Which excitation classes a density-matrix bound needs: H₃Te⁺ with Te–H1 at 3.3 Å, (8e, 7o)

The model geometry is C3v, with these bond lengths in Å: each Te–H 1.67. Angle: H1–Te–H2 91°. From there Te–H1 is set to 3.3 Å, the pieces moving rigidly. H is the Coulomb Hamiltonian of 8 electrons in the 7 natural orbitals of a ¹A′ CASSCF/def2-SVP (core potential on Te) solution, with 9 inner orbitals (6 a′, 3 a″) kept full. This finite model is defined by its integrals in double precision, and its lower bounds say nothing about the continuum.

Orbitals (Cs labels; main atomic weights):
1 (a′): Te 5s
2 (a′): σ(Te–H2, Te–H3); Te 5p 61%, H2/H3 1s 37%
3 (a″): σ(Te–H2, Te–H3); Te 5p 49%, H2/H3 1s 48%
4 (a′): σ(Te–H1); Te 5p 55%, H1 1s 44%
5 (a′): σ*(Te–H1); H1 1s 55%, Te 5p 44%
6 (a″): σ*(Te–H2, Te–H3); Te 5p 48%, H2/H3 1s 48%
7 (a′): σ*(Te–H2, Te–H3); H2/H3 1s 52%, Te 5p 33%

The determinant Φ with occupations |2222000⟩ lies at −268.2325 hartree. E is H's lowest singlet eigenvalue, in millihartree (mEh) from there, and −E will be called the correlation energy. If operators are sorted by whether each index is filled or empty in Φ, which classes tighten the lower bound?

Energy bounds are rounded outwards (lower ones down, upper ones up). The gaps and percentages that follow come from the printed numbers.

⟨H⟩ is linear in the one- and two-electron density matrices (the moments), so its minimum under conditions that every state obeys is a lower bound, here certified in interval arithmetic. The minimizing moments are called the optimum. With annihilators a, occupations n = a†a and their total N, ⟨B†B⟩ ≥ 0 for any linear combination B of monomials aa (D), a†a† (Q) or a†a (G). For aaa (T1) or a†aa (T2), the three-electron terms cancel in ⟨B†B + BB†⟩ ≥ 0. The moments are spin-invariant, and obey the sum rules ⟨X(N − 8)⟩ = ⟨XS_z⟩ = 0 for X = 1 or a†a.

Full CI (260 ¹A′ functions) gives a state Ψ with the leading weights |2222000⟩ 0.660, |2220200⟩ 0.298, |2112011⟩ 0.011, |2202020⟩ 0.0055, |2110211⟩ 0.0051, |2022002⟩ 0.0029 and occupations 1.996, 1.965, 1.957, 1.376, 0.624, 0.045, 0.036. Ψ proves E ≤ −154.8373 and is numerically exact, so a lower bound's gap to that is its own slack. DQG gives E ≥ −160.79 in 0.09 s, a gap of 5.9527 mEh, or 3.8% of the correlation energy.

Write o for an annihilator on the filled orbitals 1, 2, 3 and 4, and v for one on the empty 5, 6 and 7. The column Φ has ⟨B†B⟩, or ⟨B†B + BB†⟩, in Φ for a monomial B on distinct spin orbitals. Moments are uncertified. Barring one class of monomials from the B of DQG gives:
class | monomials | Φ | E ≥ without it | factor on the gap
oo (D) | C(8,2) = 28 | 1 | −162.75 | ×1.33
ov (D) | 8×6 = 48 | 0 | −162.06 | ×1.21
vv (D) | C(6,2) = 15 | 0 | −162.86 | ×1.35
o†o† (Q) | C(8,2) = 28 | 0 | −176.2 | ×3.59
o†v† (Q) | 8×6 = 48 | 0 | −168.49 | ×2.29
v†v† (Q) | C(6,2) = 15 | 1 | −170.05 | ×2.56
o†o (G) | 8×8 = 64 | 0 | −171.75 | ×2.84
o†v (G) | 8×6 = 48 | 0 | −201.0 | ×7.75
v†o (G) | 6×8 = 48 | 1 | −196.0 | ×6.91
v†v (G) | 6×6 = 36 | 0 | −170.38 | ×2.61

Without vv, the optimum violates D, for example on orbitals 4 [σ(Te–H1)], 5 [σ*(Te–H1)] and 6 [σ*(Te–H2, Te–H3)]. Take B₁ = a₆↓a₆↑ and B₂ = a₅↓a₄↑.
rounded mean of | Ψ | optimum
B₁†B₁ = n₆↑n₆↓ | 0.014 | 0.013
B₂†B₂ = n₄↑n₅↓ | 0.001 | 0.011
B₁†B₂ = a†₆↑a†₆↓a₅↓a₄↑ | 0.000 | −0.028
In the last column the cross term's size exceeds the Cauchy–Schwarz limit √(0.013×0.011) = 0.012. For B = B₁ + B₂, ⟨B†B⟩ = 0.013 + 0.011 − 2×0.028 = −0.032, against 0.015 in Ψ.

Without o†o†, the optimum violates Q, for example on orbitals 2 [σ(Te–H2, Te–H3)], 4 [σ(Te–H1)] and 5 [σ*(Te–H1)]. Take B₁ = a†₄↑a†₅↓ and B₂ = a†₂↑a†₂↓.
rounded mean of | Ψ | optimum
B₁†B₁ = (1−n₄↑)(1−n₅↓) = 1 − n₄↑ − n₅↓ + n₄↑n₅↓ | 0.001 | 0.001
B₂†B₂ = (1−n₂↑)(1−n₂↓) = 1 − n₂↑ − n₂↓ + n₂↑n₂↓ | 0.008 | −0.001
B₁†B₂ = a₅↓a₄↑a†₂↑a†₂↓ = a†₂↑a†₂↓a₅↓a₄↑ | 0.000 | −0.046
The last column's −0.001 for B₂ is already impossible, and the cross term makes it worse. For B = B₁ + B₂, ⟨B†B⟩ = 0.001 − 0.001 − 2×0.046 = −0.092, against 0.009 in Ψ.

Without o†v, the optimum violates G, for example on orbitals 3 [σ(Te–H2, Te–H3)], 4 [σ(Te–H1)], 5 [σ*(Te–H1)] and 6 [σ*(Te–H2, Te–H3)]. Take B₁ = a†₅↓a₄↓, B₂ = a†₄↑a₅↑ and B₃ = a†₃↑a₆↑.
rounded mean of | Ψ | optimum
B₁†B₁ = n₄↓(1−n₅↓) = n₄↓ − n₄↓n₅↓ | 0.686 | 0.667
B₂†B₂ = (1−n₄↑)n₅↑ = n₅↑ − n₄↑n₅↑ | 0.310 | 0.307
B₃†B₃ = (1−n₃↑)n₆↑ = n₆↑ − n₃↑n₆↑ | 0.013 | 0.036
B₁†B₂ = a†₄↓a₅↓a†₄↑a₅↑ = a†₄↑a†₄↓a₅↓a₅↑ | −0.461 | −0.439
B₁†B₃ = a†₄↓a₅↓a†₃↑a₆↑ = −a†₃↑a†₄↓a₆↑a₅↓ | −0.015 | −0.142
B₂†B₃ = a†₅↑a₄↑a†₃↑a₆↑ = −a†₃↑a†₅↑a₆↑a₄↑ | 0.011 | −0.057
For B = B₁ + B₂ + B₃, the last column gives ⟨B†B⟩ = 0.667 + 0.307 + 0.036 − 2×0.439 − 2×0.142 − 2×0.057 = −0.266, against 0.079 in Ψ.

Now add one three-index class to DQG. An eigenvalue is the least value of a condition's mean square over B with coefficients of norm 1, here at the DQG optimum (– if above −10⁻⁵).
class | monomials | Φ | eigenvalue | E ≥ | gap closed
ooo (T1) | C(8,3) = 56 | 1 | – | −160.79 | 0%
oov (T1) | C(8,2)×6 = 168 | 0 | −0.0056 | −158.96 | 31%
ovv (T1) | 8×C(6,2) = 120 | 0 | −0.0038 | −160.51 | 4.7%
vvv (T1) | C(6,3) = 20 | 1 | – | −160.79 | 0%
o†oo (T2) | 8×C(8,2) = 224 | 0 | −0.0027 | −160.72 | 1.2%
o†ov (T2) | 8×8×6 = 384 | 0 | −0.0059 | −160.00 | 13%
o†vv (T2) | 8×C(6,2) = 120 | 1 | – | −160.79 | 0%
v†oo (T2) | 6×C(8,2) = 168 | 1 | – | −160.79 | 0%
v†ov (T2) | 6×8×6 = 288 | 0 | −0.0046 | −159.05 | 29%
v†vv (T2) | 6×C(6,2) = 90 | 0 | −0.00081 | −160.74 | 0.8%

Within oov, the DQG optimum violates T1, for example on orbitals 1 [Te 5s], 2, 3 [σ(Te–H2, Te–H3)] and 6, 7 [σ*(Te–H2, Te–H3)]. Take B₁ = a₇↑a₂↓a₁↑ and B₂ = a₆↑a₃↓a₁↑ (braces are anticommutators).
rounded mean of | Ψ | DQG
{B₁†, B₁} = n₁↑n₂↓n₇↑ + (1−n₁↑)(1−n₂↓)(1−n₇↑) = 1 − n₁↑ − n₂↓ − n₇↑ + n₁↑n₂↓ + n₁↑n₇↑ + n₂↓n₇↑ | 0.0088 | 0.0077
{B₂†, B₂} = n₁↑n₃↓n₆↑ + (1−n₁↑)(1−n₃↓)(1−n₆↑) | 0.0084 | 0.0019
{B₁†, B₂} = [n₁↑ + (1−n₁↑)]a†₂↓a†₇↑a₆↑a₃↓ = a†₂↓a†₇↑a₆↑a₃↓ | −0.0076 | −0.0059
In the last column the cross term's size exceeds the Cauchy–Schwarz limit √(0.0077×0.0019) = 0.0038. For B = B₁ + B₂, ⟨B†B + BB†⟩ = 0.0077 + 0.0019 − 2×0.0059 = −0.0022, against 0.0020 in Ψ. Alone, this 2×2 block gives E ≥ −160.62, closing 2.9% of the gap.

Two classes in the same B also bring their cross terms. The best six of the 21 pairs within T1 or T2:
pair | their separate shares | E ≥ | gap closed
o†oo with v†ov | 1.2% and 29% | −157.76 | 51%
o†ov with v†vv | 13% and 0.8% | −157.93 | 48%
o†ov with v†ov | 13% and 29% | −158.01 | 47%
oov with ovv | 31% and 4.7% | −158.04 | 46%
o†vv with v†ov | 0% and 29% | −158.45 | 39%
oov with vvv | 31% and 0% | −158.76 | 34%

Across o†oo and v†ov, the DQG optimum violates T2, for example on orbitals 3 [σ(Te–H2, Te–H3)], 4 [σ(Te–H1)], 5 [σ*(Te–H1)] and 6 [σ*(Te–H2, Te–H3)]. Take B₁ = a†₅↓a₆↓a₄↑, B₂ = a†₅↑a₆↑a₄↑ and B₃ = a†₄↓a₄↑a₃↓.
rounded mean of | Ψ | DQG
{B₁†, B₁} = n₄↑(1−n₅↓)n₆↓ + (1−n₄↑)n₅↓(1−n₆↓) = n₅↓ − n₄↑n₅↓ + n₄↑n₆↓ − n₅↓n₆↓ | 0.3198 | 0.3105
{B₂†, B₂} = n₄↑(1−n₅↑)n₆↑ + (1−n₄↑)n₅↑(1−n₆↑) | 0.3186 | 0.3097
{B₃†, B₃} = n₃↓n₄↑(1−n₄↓) + (1−n₃↓)(1−n₄↑)n₄↓ | 0.0033 | 0.0044
{B₁†, B₂} = −[n₄↑ + (1−n₄↑)]a†₅↑a†₆↓a₆↑a₅↓ = −a†₅↑a†₆↓a₆↑a₅↓ | 0.0009 | 0.0025
{B₁†, B₃} = −[n₄↑ + (1−n₄↑)]a†₄↓a†₆↓a₅↓a₃↓ = −a†₄↓a†₆↓a₅↓a₃↓ | 0.0110 | 0.0259
{B₂†, B₃} = −[n₄↑ + (1−n₄↑)]a†₄↓a†₆↑a₅↑a₃↓ = −a†₄↓a†₆↑a₅↑a₃↓ | 0.0174 | 0.0387
For B = B₁ + B₂ − 8B₃, the last column gives ⟨B†B + BB†⟩ = 0.3105 + 0.3097 + 64×0.0044 + 2×0.0025 − 16×0.0259 − 16×0.0387 = −0.1268, against 0.3970 in Ψ. Alone, this 3×3 block gives E ≥ −160.77, closing 0.3% of the gap.

Across o†ov and v†vv, the DQG optimum violates T2, for example on orbitals 3 [σ(Te–H2, Te–H3)], 4 [σ(Te–H1)], 5 [σ*(Te–H1)] and 6 [σ*(Te–H2, Te–H3)]. Take B₁ = a†₆↓a₅↓a₅↑ and B₂ = a†₃↑a₅↑a₄↑.
rounded mean of | Ψ | DQG
{B₁†, B₁} = n₅↑n₅↓(1−n₆↓) + (1−n₅↑)(1−n₅↓)n₆↓ = n₆↓ + n₅↑n₅↓ − n₅↑n₆↓ − n₅↓n₆↓ | 0.3176 | 0.3068
{B₂†, B₂} = (1−n₃↑)n₄↑n₅↑ + n₃↑(1−n₄↑)(1−n₅↑) | 0.0023 | 0.0032
{B₁†, B₂} = −[n₅↑ + (1−n₅↑)]a†₃↑a†₅↓a₆↓a₄↑ = −a†₃↑a†₅↓a₆↓a₄↑ | 0.0174 | 0.0387
In the last column the cross term's size exceeds the Cauchy–Schwarz limit √(0.3068×0.0032) = 0.0313. For B = B₁ − 6B₂, ⟨B†B + BB†⟩ = 0.3068 + 36×0.0032 − 12×0.0387 = −0.0424, against 0.1916 in Ψ. Alone, this 2×2 block gives E ≥ −160.77, closing 0.3% of the gap.

From the best pair, classes are added according to the eigenvalue that they expose at the last optimum.
added | eigenvalue | spin-adapted operators | E ≥ | gap over −E | DQG gap closed | seconds
o†oo, v†ov | −0.0090 | 196 | −157.76 | 1.9% | 51% | 0.2
o†vv | −0.0053 | 244 | −156.474 | 1.1% | 73% | 0.3
o†ov | −0.0065 | 388 | −155.555 | 0.46% | 88% | 0.6
v†oo | −0.00064 | 454 | −155.343 | 0.33% | 92% | 1.0
v†vv | −0.00055 | 490 | −154.9121 | 0.048% | 99% | 1.2
ooo, oov, ovv, vvv | not calculated | 637 | −154.9072 | 0.045% | 99% | 1.3

With 31% of the operators, o†oo and v†ov bring 52% of what all of T1 and T2 bring.